Where Temple's bound loses for ¹A₁, ³B₂ and ¹B₂ in HeH₄⁴⁺ (zigzag, R = 2 bohr)

Two electrons move in the continuum around fixed nuclei: H(1), H(2), He, H(3) and H(4) form a planar zigzag with bonds R and angles of 120°, where R = 2. In atomic units Ĥ = h₁ + h₂ + 1/r₁₂, with h = −∇²/2 − 1/r_H(1) − 1/r_H(2) − 2/r_He − 1/r_H(3) − 1/r_H(4). Energies omit the nuclear repulsion, 2·1/2 + 2·2/2 + 1/3.464 + 2·2/3.464 + 2·1/5.292 + 1/6.928 ≈ 4.966. The point group is C2v, with H(1) at (0, −3.46, −0.33), H(2) at (0, −1.73, 0.67) and He at (0, 0, −0.33) and the others placed by symmetry. In each of the sectors ¹A₁ (totally symmetric), ³B₂ (transforming like y) and ¹B₂, the levels are E₀ ≤ E₁ ≤ …, with each multiplet counted once. How is a trial function's residual spread over kinetic energy, and what does weighting it gain?

Bounds are rounded outwards (lower ones and ρ down, upper ones up), and gaps and percentages come from the printed numbers. Gaps, w and w·m are rounded up, and shares of ‖r‖² down.

Certified lower bounds on the levels of h include −3.597 (1a₁), −2.413 (1b₂), −2.299 (2a₁), −1.898 (3a₁), −1.722 (2b₂) and −1.525 (3b₂). Their sums bound the levels of Ĥ, as the repulsion is positive. Bazley's projection, 1/r₁₂ ≥ (Q r₁₂ Q)⁻¹ with Q spanned by the pairs of 39 orbitals, restores part of it:

sector | some low configurations without repulsion | Bazley's E₀ ≥ | Bazley's E₁ ≥
¹A₁ | (1a₁)² −7.194, 1a₁ 2a₁ −5.896, 1a₁ 3a₁ −5.495 | −6.197 | −5.373
³B₂ | 1a₁ 1b₂ −6.010, 1a₁ 2b₂ −5.319, 1a₁ 3b₂ −5.122 | −5.555 | −4.983
¹B₂ | 1a₁ 1b₂ −6.010, 1a₁ 2b₂ −5.319, 1a₁ 3b₂ −5.122 | −5.511 | −4.966

For a normalized ψ of K symmetrized correlated Gaussians, λ = ⟨Ĥ⟩ is an upper bound and r = (Ĥ − λ)ψ is the residual. If λ < ρ ≤ E₁, then (Ĥ − E₀)(Ĥ − ρ) ≥ 0, which gives Temple's E₀ ≥ λ − ‖r‖²/(ρ − λ). Even with half its kinetic energy, h is certified to stay above −6.8. So with T the electrons' kinetic energy and any s > 0, Ĥ + c ≥ (T + s)/2 for c = 13.6 + s/2. Dividing the product by Ĥ + c discounts the residual's short wavelengths, and gives the weighted bound E₀ ≥ λ − μ(ρ + c)/(ρ − λ) for a certified μ ≥ 2⟨r|(T + s)⁻¹|r⟩. Both norms are rounded up far enough to cover the rounding of λ.

Both norms come from m(t) = ⟨r|exp(−tT)|r⟩, in which kinetic energies above about 1/t are damped: ‖r‖² = m(0), and μ must be at least 2∫exp(−st)m(t)dt over t > 0. That integrand is convex, so trapezoids overestimate it, and any μ ≥ Σ w·m will do. The weight w is exp(−st) times the lengths of the intervals beside t, with 2/s for the unbounded one. Each sector's first table has m for several bases, and that sum for the largest, all rounded up. Its second compares some smaller bases' gaps with their error, estimated by the height δ of their λ above the best one.

¹A₁ has ρ = −5.373, s = 5 and c = 16.1:

t | m, K = 16 | m, K = 64 | m, K = 256 | w | w·m
0 | 1.75 | 0.319 | 0.0629 | 5.00×10⁻⁶ | 3.15×10⁻⁷
5×10⁻⁶ | not computed | not computed | 0.00266 | 2.00×10⁻⁵ | 5.32×10⁻⁸
2×10⁻⁵ | not computed | 0.0474 | 0.000969 | 9.50×10⁻⁵ | 9.21×10⁻⁸
0.0001 | 0.786 | 0.0184 | 0.000312 | 0.000480 | 1.50×10⁻⁷
0.0005 | 0.294 | 0.00630 | 0.000107 | 0.00190 | 2.04×10⁻⁷
0.002 | 0.101 | 0.00237 | 4.13×10⁻⁵ | 0.00941 | 3.89×10⁻⁷
0.01 | 0.0301 | 0.000711 | 1.25×10⁻⁵ | 0.0457 | 5.72×10⁻⁷
0.05 | 0.00776 | 0.000184 | 2.70×10⁻⁶ | 0.148 | 4.00×10⁻⁷
0.2 | 0.00208 | 3.69×10⁻⁵ | 3.92×10⁻⁷ | 0.203 | 7.96×10⁻⁸

The sum is at most 2.26×10⁻⁶. With μ = 2.26×10⁻⁶ and λ = −6.1198908 the gap is 2.26×10⁻⁶·10.727/0.7468908 ≤ 0.0000325, against Temple's 0.0629/0.7468908 ≤ 0.0843. So E₀ ∈ [−6.1199233, −6.1198908].

K | λ | δ | ‖r‖² | μ | Temple gap/δ | weighted gap/δ
1 | −5.763 | 0.357 | 7.06 | 0.477 | 51 | 37
2 | −6.009 | 0.111 | 6.38 | 0.165 | 90 | 25
4 | −6.072 | 0.0479 | 4.83 | 0.0788 | 144 | 25
8 | −6.107 | 0.0129 | 2.58 | 0.0197 | 272 | 22
16 | −6.1165 | 0.00339 | 1.75 | 0.00501 | 694 | 21

³B₂ has ρ = −4.983, s = 5 and c = 16.1:

t | m, K = 16 | m, K = 64 | m, K = 256 | w | w·m
0 | 1.64 | 0.418 | 0.0561 | 5.00×10⁻⁶ | 2.81×10⁻⁷
5×10⁻⁶ | not computed | not computed | 0.00414 | 2.00×10⁻⁵ | 8.28×10⁻⁸
2×10⁻⁵ | not computed | not computed | 0.00154 | 9.50×10⁻⁵ | 1.47×10⁻⁷
0.0001 | not computed | 0.0460 | 0.000535 | 0.000480 | 2.57×10⁻⁷
0.0005 | 0.448 | 0.0155 | 0.000208 | 0.00190 | 3.96×10⁻⁷
0.002 | 0.178 | 0.00582 | 8.97×10⁻⁵ | 0.00941 | 8.45×10⁻⁷
0.01 | 0.0649 | 0.00180 | 3.08×10⁻⁵ | 0.0457 | 1.41×10⁻⁶
0.05 | 0.0171 | 0.000468 | 8.28×10⁻⁶ | 0.148 | 1.23×10⁻⁶
0.2 | 0.00371 | 9.25×10⁻⁵ | 1.50×10⁻⁶ | 0.203 | 3.05×10⁻⁷

The sum is at most 4.96×10⁻⁶. With μ = 4.96×10⁻⁶ and λ = −5.5378825 the gap is 4.96×10⁻⁶·11.117/0.5548825 ≤ 0.0000994, against Temple's 0.0561/0.5548825 ≤ 0.102. So E₀ ∈ [−5.5379819, −5.5378825].

K | λ | δ | ‖r‖² | μ | Temple gap/δ | weighted gap/δ
1 | −5.140 | 0.398 | 4.70 | 0.413 | 75 | 73
2 | −5.384 | 0.154 | 4.82 | 0.173 | 78 | 31
4 | −5.473 | 0.0649 | 3.50 | 0.0667 | 110 | 23
8 | −5.515 | 0.0229 | 2.81 | 0.0351 | 231 | 32
32 | −5.5368 | 0.00108 | 0.771 | 0.00203 | 1289 | 38

¹B₂ has ρ = −4.966, s = 5 and c = 16.1:

t | m, K = 16 | m, K = 64 | m, K = 256 | w | w·m
0 | 1.81 | 0.327 | 0.0690 | 5.00×10⁻⁶ | 3.45×10⁻⁷
5×10⁻⁶ | not computed | not computed | 0.00582 | 2.00×10⁻⁵ | 1.17×10⁻⁷
2×10⁻⁵ | not computed | not computed | 0.00224 | 9.50×10⁻⁵ | 2.13×10⁻⁷
0.0001 | not computed | 0.0429 | 0.000734 | 0.000480 | 3.53×10⁻⁷
0.0005 | 0.509 | 0.0155 | 0.000243 | 0.00190 | 4.62×10⁻⁷
0.002 | 0.199 | 0.00596 | 9.21×10⁻⁵ | 0.00941 | 8.67×10⁻⁷
0.01 | 0.0681 | 0.00184 | 2.97×10⁻⁵ | 0.0457 | 1.36×10⁻⁶
0.05 | 0.0172 | 0.000508 | 8.15×10⁻⁶ | 0.148 | 1.21×10⁻⁶
0.2 | 0.00429 | 0.000104 | 1.56×10⁻⁶ | 0.203 | 3.17×10⁻⁷

The sum is at most 5.25×10⁻⁶. With μ = 5.25×10⁻⁶ and λ = −5.486623 the gap is 5.25×10⁻⁶·11.134/0.520623 ≤ 0.000113, against Temple's 0.0690/0.520623 ≤ 0.133. So E₀ ∈ [−5.486736, −5.486623].

K | λ | δ | ‖r‖² | μ | Temple gap/δ | weighted gap/δ
1 | −5.091 | 0.396 | 5.19 | 0.432 | 105 | 97
2 | −5.334 | 0.153 | 5.08 | 0.172 | 90 | 34
4 | −5.425 | 0.0616 | 3.66 | 0.0667 | 129 | 26
8 | −5.465 | 0.0216 | 2.52 | 0.0301 | 234 | 31
32 | −5.4855 | 0.00112 | 0.758 | 0.00187 | 1303 | 36

At most 2.72 m(t) of ‖r‖² can lie at kinetic energies T < 1/t, so the rest lies higher. That share is shown for the largest basis, using a lower bound on its ‖r‖². The table also gives the factors by which the error and the two norms fall as K grows, and the enclosure's width relative to the ionization energy (the ion's ground energy, from a separate trial function, less this level's upper bound: −3.592 + 6.119 = 2.527 for ¹A₁, −3.592 + 5.537 = 1.945 for ³B₂, −3.592 + 5.486 = 1.894 for ¹B₂).

sector | share of ‖r‖² | K | δ falls by | μ by | ‖r‖² by | width | seconds for the largest basis
¹A₁ | 1 − 2.72·0.00266/0.0628 ≥ 88% at T > 200000 | 4 → 16 | 14 | 16 | 2.8 | 0.0013% | 130
³B₂ | 1 − 2.72·0.00414/0.0560 ≥ 79% at T > 200000 | 4 → 32 | 60 | 33 | 4.5 | 0.0051% | 130
¹B₂ | 1 − 2.72·0.00582/0.0689 ≥ 77% at T > 200000 | 4 → 32 | 55 | 36 | 4.8 | 0.0060% | 130